Blume–Capel model on the honeycomb lattice, with J₁, J₂, h and D

The infinite honeycomb lattice consists of the integer points (x, y) with x − y not divisible by 3, with metric R² = x² + xy + y². Each site has a spin S = 0 or ±1, and H = Σ J SᵢSⱼ + Σ D Sᵢ² − Σ h Sᵢ, counting each pair once, with couplings labelled by symmetry class.

class | R² | example | pairs per site
1 | 1 | (1,0) to (0,1) | 3/2
2 | 3 | (2,0) to (0,1) | 3

Bound the ground-state energy per site, E₀, for (J₁, J₂, h, D) = (5, 2, 19, 6), (5, 3, 4, 1), (−12, 10, 27, 1), (8, 4, 17, 3), (4, 1, 16, 4), (4, 1, 9, 4) and (4, 1, 12, 4).

With spatial averages M = ⟨S⟩, Q = ⟨S²⟩ and C = ⟨SᵢSⱼ⟩, the energy per site is E = (3/2)J₁C₁ + 3J₂C₂ − hM + DQ. An inequality that holds in every state of a small cluster can be averaged over all the cluster's symmetry images. That makes it a linear constraint on these moments in any configuration, periodic or not. Below, a, b, c, … are the values on a cluster's sites, in order, and brackets give the classes of their pairs. Each step adds a constraint that the last optimum violates, and minimizes E again. The steps were picked from a wider search, with the final certificate known.

For (5, 2, 19, 6), E = −19M + 6Q + (15/2)C₁ + 6C₂. Term by term, E ≥ −65/2 at the moments (M, Q, C₁, C₂) = (1, 0, −1, −1).
On the site a (1,0), the integer N = a has ⟨N⟩ = M and ⟨N²⟩ = Q, so N(N−1) ≥ 0 gives L₁ = −M + Q ≥ 0. It was −1 at the last optimum; now linear programming gives E ≥ −53/2 at (1, 1, −1, −1).
On (2,0), (0,1) [in class 2], (a+b−1)(a+b−2) ≥ 0 gives L₂ = 1 − 3M + Q + C₂ ≥ 0. It was −2; now E ≥ −29/2 at (1, 1, −1, 1).
On (1,0), (0,1) [in class 1], (a+b)(a+b−1) ≥ 0 gives L₃ = −M + Q + C₁ ≥ 0. It was −1; now E ≥ −34/3 at (1/3, 1, −2/3, −1).
On the sites of L₂, (a+b)(a+b−1) ≥ 0 gives L₄ = −M + Q + C₂ ≥ 0. It was −1/3; now E ≥ −41/4 at (1/2, 1, −1/2, −1/2).
On the triangle a (1,0), b (2,0), c (0,1) [ab, ac in class 1; bc in 2], (a+b+c−1)(a+b+c−2) ≥ 0 gives L₅ = 2 − 9M + 3Q + 4C₁ + 2C₂ ≥ 0. It was −5/2; now E ≥ −45/8 at (0, 1, −3/4, −1).
On the centred triangle a (1,−1), b (1,0), c (2,0), d (0,1) [ab, bc, bd in 1; ac, ad, cd in 2], N = a+b+c+d has ⟨N⟩ = 4M and ⟨N²⟩ = 4Q + 6C₁ + 6C₂, so (N−1)(N−2) ≥ 0 gives L₆ = 1 − 6M + 2Q + 3C₁ + 3C₂ ≥ 0. It was −9/4; now E ≥ −32/7 at (5/7, 1, 2/7, 1/7).
On the sites of L₆, N = a+b+c+d has ⟨N⟩ = 4M and ⟨N²⟩ = 4Q + 6C₁ + 6C₂, so (N−2)(N−3) ≥ 0 gives L₇ = 3 − 10M + 2Q + 3C₁ + 3C₂ ≥ 0. It was −6/7; now E ≥ −17/4 at (1/2, 1/2, 1/6, 1/6).
The certificate is E + 17/4 = (3/4)L₁ + (3/4)L₅ + (7/8)L₆ + (5/8)L₇, in which no term is negative. From above, a search of periodic cells suggests S = +1 where x + y ≡ 0 mod 2; otherwise S = 0 (4-site cell). Per cell SᵢSⱼ sums to 1 over 6 and 2 over 12 pairs, which matches the optimum, so E₀ = −17/4.
Relative to the ordering energy (a uniformly random configuration’s energy minus this one’s), 4 + 17/4 = 33/4, the gap went 342%, 270%, 124%, 86%, 73%, 17%, 3.9%, 0, and dropping one constraint reopens it to 1.3% (L₁), 3.0% (L₅), 15% (L₆) or 3.9% (L₇). For general couplings the multipliers are (2J₂ + 4D − 5J₁)/4 on L₁, (3J₁ − 6J₂)/4 on L₅, (J₁ + 14J₂ − 2h + 2D)/8 on L₆ and (2J₂ + 2h − 5J₁ − 2D)/8 on L₇. Varying h alone, the proof holds for 33/2 ≤ h ≤ 45/2.

For (5, 3, 4, 1), E = −4M + Q + (15/2)C₁ + 9C₂. With L₁ to L₇, E ≥ −27/2 at (−1/2, 1, −1, −1).
On (2,0), (0,1), (1,2) [all pairs in class 2], ab + ac + bc ≥ −1 in all 3³ states, so L₈ = 1 + 3C₂ ≥ 0. It was −2; now E ≥ −53/6 at (−1/6, 1, −1, −1/3).
On the sites of L₅, ab + ac + bc ≥ −1 in all 3³ states, so L₉ = 1 + 2C₁ + C₂ ≥ 0. It was −4/3; now E ≥ −31/6 at (1/6, 1, −1/3, −1/3).
On the sites of L₆, N = a+b+c+d has ⟨N⟩ = 4M and ⟨N²⟩ = 4Q + 6C₁ + 6C₂, so N(N−1) ≥ 0 gives L₁₀ = −2M + 2Q + 3C₁ + 3C₂ ≥ 0. It was −1/3; now E ≥ −9/2 at (0, 1, −1/3, −1/3).
The certificate is E + 9/2 = (3/4)L₈ + (3/4)L₉ + 2L₁₀ + 3(1 − Q). Take S = −1 where x + y ≡ 0 mod 2; otherwise S = +1 (4-site cell). Per cell SᵢSⱼ sums to −2 over 6 and −4 over 12 pairs, which matches the optimum, so E₀ = −9/2.
Relative to the ordering energy, 2/3 + 9/2 = 31/6, the gap went 174%, 84%, 13%, 0, and dropping one constraint reopens it to 29% (L₈), 19% (L₉) or 13% (L₁₀). As C₁ = −1/3 − (1/6)L₈ + (1/2)L₉, any configuration within ε of E₀ has −1/3 − (2/9)ε ≤ C₁ ≤ −1/3 + (2/3)ε.

For (−12, 10, 27, 1), E = −27M + Q − 18C₁ + 30C₂. With L₁ to L₁₀, E ≥ −42 at (5/9, 1, 1, −1/3).
On the sites of L₅, (b+c−a)(b+c−a−1) ≥ 0 gives L₁₁ = −M + 3Q − 4C₁ + 2C₂ ≥ 0. It was −20/9; now E ≥ −1356/43 at (23/43, 1, 58/129, −1/3).
On the sites of L₂, −a − b + ab ≥ −1 in all 3² states, so L₁₂ = 1 − 2M + C₂ ≥ 0. It was −52/129; now E ≥ −27 at (1/3, 1, 1/2, −1/3).
On the sites of L₅, −ab − ac + bc ≥ −1 in all 3³ states, so L₁₃ = 1 − 2C₁ + C₂ ≥ 0. It was −1/3; now E ≥ −218/9 at (1/3, 7/9, 1/3, −1/3).
On the sites of L₈, (a+b+c)(a+b+c−1) ≥ 0 gives L₁₄ = −M + Q + 2C₂ ≥ 0. It was −2/9; now E ≥ −24 at (1/3, 1, 1/3, −1/3).
On the centred triangle a (1,−1), b (1,0), c (2,0), d (0,1), add these lines, whose means follow the arrows:
  b − (a + c + d) → −2M
  −(ab + bc + bd) → −3C₁
  ac + ad + cd → 3C₂
Over 3⁴ states the least sum is −2, so L₁₅ = 2 − 2M − 3C₁ + 3C₂ ≥ 0. It was −2/3; now E ≥ −20 at (1/3, 1, 1/9, −1/3).
The certificate is E + 20 = 6L₁₂ + 3L₁₄ + 6L₁₅ + 2(1 − Q). Take S = −1 where x + y ≡ 0 mod 3; otherwise S = +1 (6-site √3×√3 cell). Per cell SᵢSⱼ sums to 1 over 9 and −6 over 18 pairs, which matches the optimum, so E₀ = −20.
Relative to the ordering energy, 2/3 + 20 = 62/3, the gap went 106%, 56%, 34%, 20%, 19%, 0, and dropping one constraint reopens it to 2.9% (L₁₂), 0.81% (L₁₄) or 19% (L₁₅). The simpler choice of S = −1 where x − y ≡ 1, 2 mod 6; otherwise S = +1 (4-site cell) has moments (0, 1, 1/3, −1/3), so the certificate's nonzero terms are L₁₂ = 2/3 and L₁₄ = 1/3, and it lies 6·(2/3) + 3·(1/3) = 5 above the lower bound.

For (8, 4, 17, 3), E = −17M + 3Q + 12C₁ + 12C₂. With L₁ to L₁₅, E ≥ −29/4 at (1/4, 1, −1/2, 0).
On the sites of L₁₅, add:
  −(a + b + c + d) → −4M
  ab + bc + bd → 3C₁
  ac + ad + cd → 3C₂
Over 3⁴ states the least sum is −2, so L₁₆ = 2 − 4M + 3C₁ + 3C₂ ≥ 0. It was −1/2; now E ≥ −6 at (1/4, 3/4, −1/2, 1/6).
The certificate is E + 6 = L₆ + (1/2)L₁₀ + (5/2)L₁₆. Take S = −1 at (0,1), (2,1); S = 0 at (3,1), (1,3); otherwise S = +1, with periods (2,2), (−2,4) (8-site 2×2 cell). Per cell SᵢSⱼ sums to −2 over 12 and −4 over 24 pairs, and the moments are (1/4, 3/4, −1/6, −1/6), so E₀ = −6.
Relative to the ordering energy, 2 + 6 = 8, the gap went 16%, 0, and dropping one constraint reopens it to 6.3% (L₆), 5.5% (L₁₀) or 16% (L₁₆). The simpler choice of S = −1 where x + y ≡ 0 mod 3; otherwise S = +1 (6-site √3×√3 cell) has moments (1/3, 1, 1/9, −1/3), so the certificate's nonzero terms are L₆ = 1/3 and L₁₀ = 2/3, and it lies 1/3 + (1/2)·(2/3) = 2/3 above the lower bound.

For (4, 1, 16, 4), E = −16M + 4Q + 6C₁ + 3C₂. With L₁ to L₁₆, E ≥ −73/13 at (11/13, 1, 2/13, 1).
On the sites of L₃, (a+b−1)(a+b−2) ≥ 0 gives L₁₇ = 1 − 3M + Q + C₁ ≥ 0. It was −5/13; now E ≥ −56/11 at (7/11, 1, −1/11, 6/11).
On a (1,−1), b (−1,0), c (1,0), d (2,0), e (0,1) [ac, cd, ce in 1; ab, ad, ae, be, de in 2; bc in a further class 3, with R² = 4; bd in a further class 5, with R² = 9], N = a−b+2c+d+e has ⟨N⟩ = 4M and ⟨N²⟩ = 8Q + 12C₁ + 2C₂ − 4C₃ − 2C₅, so (N−2)(N−3) ≥ 0 gives 3 − 10M + 4Q + 6C₁ + C₂ − 2C₃ − C₅ ≥ 0. On the regular hexagon a (1,0), b (2,0), c (0,1), d (2,1), e (0,2), f (1,2) [ab, ac, bd, ce, df, ef in 1; ad, ae, bc, bf, cf, de in 2; af, be, cd in 3], N = a+b+c+d+e+f has ⟨N⟩ = 6M and ⟨N²⟩ = 6Q + 12C₁ + 12C₂ + 6C₃, so (N−3)(N−4) ≥ 0 gives 2 − 7M + Q + 2C₁ + 2C₂ + C₃ ≥ 0. On a (1,−1), b (1,0), c (2,0), d (2,1), e (3,1), f (0,2) [ab, bc, cd, de in 1; ac, bd, bf, ce, df in 2; cf in 3; ad, af, be, ef in a further class 4, with R² = 7; ae in a further class 6, with R² = 12], N = a+b+c+d+e−f has ⟨N⟩ = 4M and ⟨N²⟩ = 6Q + 8C₁ + 2C₂ − 2C₃ + 2C₆, so (N−2)(N−3) ≥ 0 gives 3 − 10M + 3Q + 4C₁ + C₂ − C₃ + C₆ ≥ 0. On a (−1,0), b (1,0), c (2,0), d (−1,1), e (0,1), f (1,2) [ad, bc, be, de in 1; ae, bd, ce, cf, ef in 2; ab, bf in 3; cd, df in 4; ac in 5; af in 6], N = a+b+c+d+e−f has ⟨N⟩ = 4M and ⟨N²⟩ = 6Q + 8C₁ + 2C₂ + 2C₅ − 2C₆, so (N−2)(N−3) ≥ 0 gives 3 − 10M + 3Q + 4C₁ + C₂ + C₅ − C₆ ≥ 0. Adding these four with weights 1, 3, 1 and 1 cancels C₃, C₅ and C₆ and leaves L₁₈ = 15 − 51M + 13Q + 20C₁ + 9C₂ ≥ 0. It was −15/11; now E ≥ −19/4 at (3/4, 1, 1/4, 7/12).
The certificate is E + 19/4 = (1/4)L₇ + (1/4)L₁₇ + (1/4)L₁₈. Take S = 0 where 2x − 5y ≡ 1, 2, 5, 13, 16, 17 mod 24; otherwise S = +1 (16-site cell). Per cell SᵢSⱼ sums to 6 over 24 and 20 over 48 pairs, and the moments are (5/8, 5/8, 1/4, 5/12), so E₀ = −19/4.
Relative to the ordering energy, 8/3 + 19/4 = 89/12, the gap went 12%, 4.6%, 0, and dropping one constraint reopens it to 0.67% (L₇), 0.67% (L₁₇) or 4.6% (L₁₈). The simpler choice of S = 0 where 4x − y ≡ 1, 4, 7, 14, 16 mod 21; otherwise S = +1 (14-site √7×√7 cell) has moments (9/14, 9/14, 2/7, 3/7), so the certificate's nonzero term is L₁₈ = 1/7, and it lies (1/4)·(1/7) = 1/28 above the lower bound.

For (4, 1, 9, 4), E = −9M + 4Q + 6C₁ + 3C₂. With L₁ to L₁₈, E ≥ −37/20 at (7/20, 17/20, −1/2, 3/10).
On a (1,−1), b (−1,0), c (1,0), d (2,0), e (0,1) [ac, cd, ce in 1; ab, ad, ae, be, de in 2; bc in 3; bd in 5], N = a−b+2c+d+e has ⟨N⟩ = 4M and ⟨N²⟩ = 8Q + 12C₁ + 2C₂ − 4C₃ − 2C₅, so (N−1)(N−2) ≥ 0 gives 1 − 6M + 4Q + 6C₁ + C₂ − 2C₃ − C₅ ≥ 0. On the regular hexagon a (1,0), b (2,0), c (0,1), d (2,1), e (0,2), f (1,2) [ab, ac, bd, ce, df, ef in 1; ad, ae, bc, bf, cf, de in 2; af, be, cd in 3], N = a+b+c+d+e+f has ⟨N⟩ = 6M and ⟨N²⟩ = 6Q + 12C₁ + 12C₂ + 6C₃, so (N−2)(N−3) ≥ 0 gives 1 − 5M + Q + 2C₁ + 2C₂ + C₃ ≥ 0. On a (1,−1), b (1,0), c (2,0), d (2,1), e (3,1), f (0,2) [ab, bc, cd, de in 1; ac, bd, bf, ce, df in 2; cf in 3; ad, af, be, ef in 4; ae in 6], N = a+b+c+d+e−f has ⟨N⟩ = 4M and ⟨N²⟩ = 6Q + 8C₁ + 2C₂ − 2C₃ + 2C₆, so (N−1)(N−2) ≥ 0 gives 1 − 6M + 3Q + 4C₁ + C₂ − C₃ + C₆ ≥ 0. On a (−1,0), b (1,0), c (2,0), d (−1,1), e (0,1), f (1,2) [ad, bc, be, de in 1; ae, bd, ce, cf, ef in 2; ab, bf in 3; cd, df in 4; ac in 5; af in 6], N = a+b+c+d+e−f has ⟨N⟩ = 4M and ⟨N²⟩ = 6Q + 8C₁ + 2C₂ + 2C₅ − 2C₆, so (N−1)(N−2) ≥ 0 gives 1 − 6M + 3Q + 4C₁ + C₂ + C₅ − C₆ ≥ 0. Adding these four with weights 1, 3, 1 and 1 cancels C₃, C₅ and C₆ and leaves L₁₉ = 6 − 33M + 13Q + 20C₁ + 9C₂ ≥ 0. It was −9/5; now E ≥ −3/2 at (1/4, 1/2, −1/4, 1/12).
On the sites of L₆, N = a+2b+c+d has ⟨N⟩ = 5M and ⟨N²⟩ = 7Q + 12C₁ + 6C₂, so (N−1)(N−2) ≥ 0 gives L₂₀ = 2 − 15M + 7Q + 12C₁ + 6C₂ ≥ 0. It was −3/4; now E ≥ −11/8 at (3/8, 3/8, 0, 1/6).
The certificate is E + 11/8 = (5/8)L₃ + (7/24)L₆ + (1/8)L₁₉ + (1/6)L₂₀. Take S = +1 where 2x − 5y ≡ 1, 2, 5, 13, 16, 17 mod 24; otherwise S = 0 (16-site cell). Per cell SᵢSⱼ sums to 0 over 24 and 8 over 48 pairs, which matches the optimum, so E₀ = −11/8.
Relative to the ordering energy, 8/3 + 11/8 = 97/24, the gap went 12%, 3.1%, 0, and dropping one constraint reopens it to 0.62% (L₆), 0.62% (L₁₉) or 3.1% (L₂₀). Dropping just L₃ costs nothing. For general couplings the multipliers are (4J₂ + 19D − 12J₁ − 3h)/8 on L₃, (44J₂ + 17D − 24J₁ − h)/24 on L₆, (h − 4J₂ − D)/8 on L₁₉ and (3J₁ + 2J₂ − h − D)/6 on L₂₀. Varying h alone, the proof holds for 8 ≤ h ≤ 10. Below 8 the structure is beaten by S = +1 at (0,1), (2,1); otherwise S = 0, with periods (2,2), (−2,4) (8-site 2×2 cell), with moments (1/4, 1/4, 0, 0).

For (4, 1, 12, 4), E = −12M + 4Q + 6C₁ + 3C₂. With L₁ to L₂₀, E ≥ −35/13 at (1/2, 23/26, −2/13, 3/13).
On the sites of L₆, N = a+2b+c+d has ⟨N⟩ = 5M and ⟨N²⟩ = 7Q + 12C₁ + 6C₂, so (N−2)(N−3) ≥ 0 gives L₂₁ = 6 − 25M + 7Q + 12C₁ + 6C₂ ≥ 0. It was −10/13; now E ≥ −80/31 at (13/31, 13/31, 1/31, 6/31).
The certificate is E + 80/31 = (11/31)L₁ + (2/31)L₆ + (3/31)L₁₉ + (10/31)L₂₁. Take S = +1 at (0,−2), (2,−2), (0,−1), (−2,0), (2,0), (5,0), (7,0), (0,1), (3,1), (−2,2), (0,2), (1,3), (0,5), (0,7); otherwise S = 0, with periods (4,4), (−4,8) (32-site 4×4 cell). Per cell SᵢSⱼ sums to 2 over 48 and 22 over 96 pairs, and the moments are (7/16, 7/16, 1/24, 11/48), so −80/31 ≤ E₀ ≤ −41/16. The gap, (2/31)·(1/16) + (3/31)·(7/48) = 9/496, comes from L₆ = 1/16 and L₁₉ = 7/48. The search did not close it.
Relative to the ordering energy, 8/3 + 41/16 = 251/48, the gap went 2.5%, 0.35%, and dropping one constraint widens it to 0.72% (L₆), 0.72% (L₁₉) or 2.5% (L₂₁). Dropping just L₁ costs nothing. The simpler choice of S = +1 where 2x − 5y ≡ 1, 2, 5, 13, 16, 17 mod 24; otherwise S = 0 (16-site cell) has moments (3/8, 3/8, 0, 1/6), so the certificate's nonzero term is L₂₁ = 1/4, and it lies (10/31)·(1/4) = 5/62 above the lower bound.

The searches whose results were kept took 0.6 s.